Is Seidl's plan optimal for three electrons with a softened Coulomb repulsion?

On a continuous line, the unit cells from x = 0 to 10 have constant densities ρ = A 0.1, B 0.2, C 0.3, D 0.5, E 0.4, F 0.4, G 0.6, H 0.25, J 0.15, K 0.1. Pairs at distance d repel with w = 1/√(d² + 4). V is the least mean repulsion of any plan, a joint distribution of the 3 positions with density ρ.

Bounds on V are rounded outwards (lower ones down, upper ones up), and percentages come from the printed numbers. Numbers after “at least” are rounded down, and those after “within” up, as is the constant κ.

With ∫xρ = 14.85 and ∫x²ρ = 88.20, the mean d² of a pair is at most (88.20 − 220.52/3) ≈ 14.7, which would need a fixed centre of mass. As w is falling and convex in d², V ≥ 0.693.

The running totals of ρ are 0.1, 0.3, 0.6, 1.1, 1.5, 1.9, 2.5, 2.75, 2.9, 3. Seidl's plan puts particles where they reach t, t + 1 and t + 2, for t uniform in (0, 1), moving linearly through
t | positions | repulsion, at the unrounded positions
0 | 0, 3.8, 6.17 | 0.710
0.1 | 1, 4, 6.33 | 0.778
0.3 | 2, 4.5, 6.67 | 0.848
0.5 | 2.67, 5, 7 | 0.888
0.6 | 3, 5.25, 7.4 | 0.880
0.75 | 3.3, 5.63, 8 | 0.844
0.9 | 3.6, 6, 9 | 0.771
1 | 3.8, 6.17, 10 | 0.708
Integrating over t gives V ≤ 0.822745. The plan would be optimal if w were convex in d, but w is concave below d ≈ 1.41. The tangent at d = 2.55 stays under w down to 0, and using it on that stretch makes w convex and gives V ≥ 0.821084. The two differ because neighbours come within 2.00.

A plan on cell centres becomes a continuous one, with the same distances, when all particles slide together across their cells. This one gives V ≤ 0.8358:
probability | cells | d | repulsion, rounded
0.1 | ADG | 3, 6, 3 | 0.27735 + 0.15811 + 0.27735 = 0.71281
0.2 | BEG | 3, 5, 2 | 0.27735 + 0.18570 + 0.35355 = 0.81660
0.2 | CEG | 2, 4, 2 | 0.35355 + 0.22361 + 0.35355 = 0.93071
0.1 | CFH | 3, 5, 2 | 0.27735 + 0.18570 + 0.35355 = 0.81660
0.15 | DFH | 2, 4, 2 | 0.35355 + 0.22361 + 0.35355 = 0.93071
0.15 | DFJ | 2, 5, 3 | 0.35355 + 0.18570 + 0.27735 = 0.81660
0.1 | DGK | 3, 6, 3 | 0.27735 + 0.15811 + 0.27735 = 0.71281

For a lower bound, take any plan and round each coordinate up or down at random, independently and without bias, to a mesh of spacing h. That adds a variance of h²/6 on average, so if w″ ≤ κ the repulsion rises by at most κh²/6 for each pair, or κh²/2 in all. Here w″ peaks at d² = 6, and κ = 0.0253 suffices. Whatever the plan, each cell's weight goes equally to its ends, giving node occupations m. So for any potential u on the nodes, the rounded plan costs at least the mesh bound, Σmu + min(repulsion − Σu), minimized over all their configurations. For h = 1, with an optimal u rounded:
x = 0, 1, 2, 3, 4, 5, 6, 7, 8, 9, 10: m = 0.05, 0.15, 0.25, 0.4, 0.45, 0.4, 0.5, 0.425, 0.2, 0.125, 0.05; u = 0, 0.0813, 0.1954, 0.3096, 0.4133, 0.4133, 0.4133, 0.2992, 0.1851, 0.0813, 0
Rounded down, Σmu is 0.91718 and the minimum is −0.09141, with particles at 3, 5 and 8.

Finer meshes, with upper bounds from sliding plans across cells of side h (the best of which stands for V in gap/V), give
h | nodes | mesh bound | κh²/2, rounded up | V ≥ | V ≤ | gap/V | time
1 | 11 | 0.8257 | 0.0127 | 0.8130 | 0.8358 | 2.8% | 0.01 s
1/2 | 21 | 0.8224 | 0.0032 | 0.8192 | 0.8269 | 0.94% | 0.01 s
1/4 | 41 | 0.82277 | 0.00080 | 0.82197 | 0.82371 | 0.21% | 0.02 s
1/8 | 81 | 0.82271 | 0.00020 | 0.82251 | 0.82300 | 0.060% | 0.08 s
1/16 | 161 | 0.822746 | 0.000050 | 0.822696 | 0.822804 | 0.013% | 0.4 s
1/32 | 321 | 0.822743 | 0.000013 | 0.822730 | 0.822762 | 0.0039% | 2 s

The best of these bounds are 0.822730 ≤ V ≤ 0.822745, so Seidl's plan is within 0.0019%, but not proved optimal. Changing the range in w = 1/√(d² + s), and taking the better of the mesh h = 1/16 and the bounds from Seidl's plan:
s | V ≥ | V ≤ | Seidl's plan | which is
0.25 | 1.0133 | 1.0134 | 1.0134 | optimal, as the tangent at d = 0.64 leaves w unchanged at all its distances
1 | 0.9628 | 0.9629 | 0.9629 | optimal, as the tangent at d = 1.28 leaves w unchanged at all its distances
9 | 0.68742 | 0.68748 | 0.68974 | too high by at least 0.32%
36 | 0.4318 | 0.4319 | 0.4369 | too high by at least 1.1%